Extinction rate of a population with infection, one-way infection and pair annihilation

Each site of an infinite chain is empty (0) or holds a particle (1). Strings of adjacent sites change as follows:
1 → 0 at rate 1
10 → 11 and 01 → 11 at rate 1 each
10 → 11 at rate 1
11 → 00 at rate 1.5
Bound the gap α above the empty state: the supremum of the rates at which the mean particle number decays exponentially from every finite start.

Bounds are rounded outwards (lower ones down, upper ones up). The percentage width comes from the printed bounds.

Let [w] count the occurrences of a pattern w, with * for any site, and let a prime denote the expected rate of change. Empty sites can be eliminated, as in [10] = [1] − [11]. Then
[1]′ = 2[1] − 6[11]
[11]′ = 3[1] − 6.5[11] + 3[1*1] − 6[111]
[1*1]′ = 3[11] − 2[1*1] − 6[111] + 3[1**1] − 2.5[1*11] − 3.5[11*1]
[111]′ = 3[11] + 3[1*1] − 12[111] + 2[1*11] + [11*1] − 6[1111]

Lower bounds. These equations need not close. It is enough to find a combination F, at least a multiple of the particle number, with F′ ≤ −γF in every finite configuration; then α ≥ γ.
- F = [1] has F′ = 2[1] − 6[11]. On the configurations 1, 11, 101, 111, 1001, 1011, 1101, 1111, −F′/F is −2.00, 1.00, −2.00, 2.00, −2.00, 0, 0, 2.50. In general −F′ + 2F = 6[11] ≥ 0, which does not show decay.
- F = 50[1] − 31[11] = 19[1] + 31[01] has F′ = 7[1] − 98.5[11] − 93[1*1] + 186[111]. On the configurations 1, 11, 101, 111, 1001, 1011, 1101, 1111, −F′/F is −0.14, 1.22, 0.79, 0.94, −0.14, 1.43, 1.43, 0.76. In general −F′ + 0.14F = 1.16[11] + 93[011] + 93[101] ≥ 0, which does not show decay.
- F = 30[1] − 26[11] − 3[1*1] + 12[111] = 13[1] + 5[01] + 3[001] + 9[010] has F′ = −18[1] + 16[11] − 36[1*1] + 30[111] − 9[1**1] + 31.5[1*11] + 22.5[11*1] − 72[1111]. On the configurations 1, 11, 101, 111, 1001, 1011, 1101, 1111, −F′/F is 0.60, 0.59, 1.26, 0.60, 0.75, 0.84, 0.99, 1.05. In general −F′ − 0.58F = 0.14[1] + 0.46[010] + 1.74[101] + 0.32[111] + 13.5[0101] + 9[1001] + 22.5[1010] + 27[1111] ≥ 0, so α ≥ 0.58.

Upper bounds. Ending the process once its particles span more than 3 sites only speeds the decay. The shapes 1, 11, 101, 111 then have the generator G = [[−4,3,0,0], [2,−6.5,0,3], [2,0,−8,3], [3,2,1,−9]]. The vector f = (40, 33, 25, 28) has −Gf = (61, 50.5, 36, 41) ≤ 1.54f, so α ≤ 1.54. Widths 2, 4, 6, 9, 12 with f optimized give 2.50, 1.17, 0.884, 0.772, 0.7458 (the last in 4 s).

An F with F′ ≥ −γF likewise gives α ≤ γ. Linear programs over the patterns up to each length, verified in integers, give:
length | α ≥ | α ≤ | seconds
1 | fails (≈ −2.0) | 4.00 | 0.2
2 | fails (≈ −0.13) | 2.01 | 0.2
3 | 0.598 | 1.37 | 0.2
4 | 0.695 | 1.03 | 0.2
5 | 0.727 | 0.880 | 0.3
6 | 0.734 | 0.815 | 0.5
8 | 0.7370 | 0.764 | 4

So 0.7370 ≤ α ≤ 0.7458, a width of 1.2% of the upper bound. Of the lengths tried, 3 is the first to prove exponential extinction.